Casimir inequalities for a spin-(½, 1, ½, ½) Heisenberg strip with four sites, one triangle, one square and one pendant spin per cell

Each cell n ∈ ℤ has spins aₙ, bₙ, cₙ and dₙ of lengths ½, 1, ½ and ½ (ħ = 1), and

H = Σₙ [aₙ·bₙ + bₙ·cₙ + aₙ·cₙ + bₙ·dₙ + bₙ·bₙ₊₁ + cₙ·aₙ₊₁].

Bound the ground-state energy per cell, e, in exact rationals by adding angular momenta.

Bounds and percentage ranges are rounded outwards (lower ends down, upper ends up), but a fraction's decimal after ≈ is rounded to the nearest. The gap and percentages come from the printed bounds.

Averaged over n, let x = ⟨aₙ·bₙ + bₙ·cₙ⟩/2, y = ⟨aₙ·cₙ⟩, z = ⟨bₙ·dₙ⟩, u = ⟨bₙ·bₙ₊₁⟩ and v = ⟨cₙ·aₙ₊₁⟩, so that e = 2x + y + z + u + v. A block here is two groups of spins, with one coupling inside each and one between them. The pairs in a group of total length A add up to [A(A + 1) − Σs(s + 1)]/2, and groups of lengths A ≥ B have a scalar product in [−B(A + 1), AB]. A block's lowest level, averaged over its images under the lattice's symmetries, is a linear inequality on the means, and a linear program combines these.

Single bonds give x ≥ −1, y ≥ −3/4, z ≥ −1, u ≥ −2 and v ≥ −3/4, so e ≥ −2 − 3/4 − 1 − 2 − 3/4 = −13/2 = −6.5.

Blocks of three spins:
- With a₁ + c₁ of length 0 or 1, b₁·(a₁ + c₁) + 2 a₁·c₁ is at least 0 − 3/2 = −3/2 or −2 + 1/2 = −3/2, so x + y ≥ −3/4 (the last optimum had −7/4).
- c₁·(b₁ + a₂) ≥ −½×(3/2 + 1), so x + v ≥ −5/4 (was −7/4).
- b₂·(b₁ + b₃) ≥ −1×(2 + 1), so u ≥ −3/2 (was −2).
Then e = (x + y) + (x + v) + z + u ≥ −3/4 − 5/4 − 1 − 3/2 = −9/2 = −4.5. An optimal point is x = −1/2, y = −1/4, z = −1, u = −3/2, v = −3/4.

Blocks of four spins:
- b₂·(b₁ + d₂ + b₃) ≥ −1×(5/2 + 1), so z + 2u ≥ −7/2 (was −4).
Then e = (x + y) + (x + v) + (1/2)z + (1/2)(z + 2u) ≥ −3/4 − 5/4 − 1/2 − 7/4 = −17/4 = −4.25. An optimal point is x = −1/2, y = −1/4, z = −1, u = −5/4, v = −3/4. Such blocks of five or six gain nothing in x, y, z, u and v alone.

Bring in the uncoupled p = ⟨aₙ·aₙ₊₁ + cₙ·cₙ₊₁⟩/2, which must cancel in the end:
- With a₂ + c₂ of length 0 or 1, (a₂ + c₂)·(c₁ + b₂ + a₃) + 3 a₂·c₂ is at least 0 − 9/4 = −9/4 or −3 + 3/4 = −9/4, so 2x + 3y + 2v + 2p ≥ −9/4.
- b₂·(b₁ + a₂ + c₂ + d₂ + b₃) ≥ −1×(7/2 + 1), so 2x + z + 2u ≥ −9/2.
- With c₁ + a₂ of length 0 or 1, −2 a₁·(c₁ + a₂) + c₁·a₂ is at least 0 − 3/4 = −3/4 or −1 + 1/4 = −3/4, so −2y + v − 2p ≥ −3/4.
- a₁·a₂ ≤ ½×½, so p ≤ 1/4.
Then e = (1/5)(x + y) + (2/5)(2x + 3y + 2v + 2p) + (1/2)(2x + z + 2u) + (1/5)(−2y + v − 2p) + (1/2)z − (2/5)p ≥ −3/20 − 9/10 − 9/4 − 3/20 − 1/2 − 1/10 = −81/20 = −4.05. An optimal point is x = −3/5, y = −3/20, z = −1, u = −23/20, v = −11/20, p = 1/4.

Bring in the uncoupled q = ⟨bₙ·aₙ₊₁ + cₙ·bₙ₊₁⟩/2, which must cancel in the end:
- With a₁ + b₁ + a₂ of length 0, 1 or 2, 4 c₁·(a₁ + b₁ + a₂) + a₁·b₁ + a₁·a₂ + b₁·a₂ is at least 0 − 7/4 = −7/4, −4 − 3/4 = −19/4 or −6 + 5/4 = −19/4, so 5x + 4y + 4v + p + q ≥ −19/4.
- With a₁ + b₁ of length ½ or 3/2, −3 a₂·(a₁ + b₁) + a₁·b₁ is at least −3/4 − 1 = −7/4 or −9/4 + 1/2 = −7/4, so x − 3p − 3q ≥ −7/4.
Then e = (1/4)(5x + 4y + 4v + p + q) + (1/3)(2x + z + 2u) + (1/12)(x − 3p − 3q) + (1/2)z + (1/6)(z + 2u) ≥ −19/16 − 3/2 − 7/48 − 1/2 − 7/12 = −47/12 ≈ −3.9167. An optimal point is x = −1/2, y = −5/36, z = −1, u = −5/4, v = −19/36, p = 1/4, q = 1/6.

All two-group blocks of up to six among nine consecutive spins (ordered a₁, b₁, c₁, d₁, a₂, …), with 22 unknowns, give e ≥ −3.7638 from 19 inequalities, a separate certificate that is not printed. The uncoupled p and q were picked with hindsight, by trying subsets of the means in this program's certificate.

From above, take products of blocks in which two groups at full length are coupled to their least total spin. The projection theorem gives the moments, and a bond between blocks has their product. Periods of 1 and 2 cells were searched.
- Single spins, repeated every two cells: point a₁, c₁, d₁, b₂ up and b₁, a₂, c₂, d₂ down. Then x = −1/2, y = 1/4, z = −1/2, u = −1 and v = −1/4, so e ≤ −5/2 = −2.5.
- Pairs: nothing lower was found.
- Up to five spins, repeated every two cells: couple c₁ with a₂ to a singlet, so that ⟨c₁·a₂⟩ = −3/4; couple c₂ + d₂ + b₃ (spin 2) with b₂ + a₃ (spin 3/2) to total spin ½, pointing up, so that, for example, ⟨c₂·a₃⟩ = −3/8, ⟨b₂·b₃⟩ = −3/2, ⟨b₂·c₂⟩ = −3/4, ⟨cᶻ₂⟩ = 1/4, ⟨bᶻ₃⟩ = 1/2, ⟨bᶻ₂⟩ = −1/3 and ⟨aᶻ₃⟩ = −1/6; point d₁ down. Then x = (−2×3/4 + 2×0)/4 = −3/8, y = 0, z = (−1/4 − 3/4)/2 = −1/2, u = (−1/6 − 3/2)/2 = −5/6 and v = (−3/4 − 3/8)/2 = −9/16, so e ≤ −127/48 ≈ −2.6458.

Numerically, weighted clusters of 11 spins certify e ≥ −3.516 (0.7 s for the best cluster tried), and a matrix-product state of bond dimension 32 certifies e ≤ −3.374 (1 s). The gap between the rational bounds −3.7638 (from all two-group blocks) and −127/48 is 1.12, about 33% of |e| ≈ 3.374. By the numerical bounds, the rational lower bound's own error is 22 to 35% of that gap.

The matrix-product state has x = −0.5356, y = 0.0941, z = −0.7676, u = −1.0697, v = −0.5596, p = −0.0781 and q = 0.3890 (uncertified). Its excess over −47/12, which includes its own error, is the sum of each inequality's slack times its multiplier:

inequality | slack | multiplier | product
5x + 4y + 4v + p + q ≥ −19/4 | 0.5209 | 1/4 | 0.1302
2x + z + 2u ≥ −9/2 | 0.5218 | 1/3 | 0.1739
x − 3p − 3q ≥ −7/4 | 0.2817 | 1/12 | 0.0235
z ≥ −1 | 0.2324 | 1/2 | 0.1162
z + 2u ≥ −7/2 | 0.5930 | 1/6 | 0.0988

These products, from the rounded means, add up to 0.5426.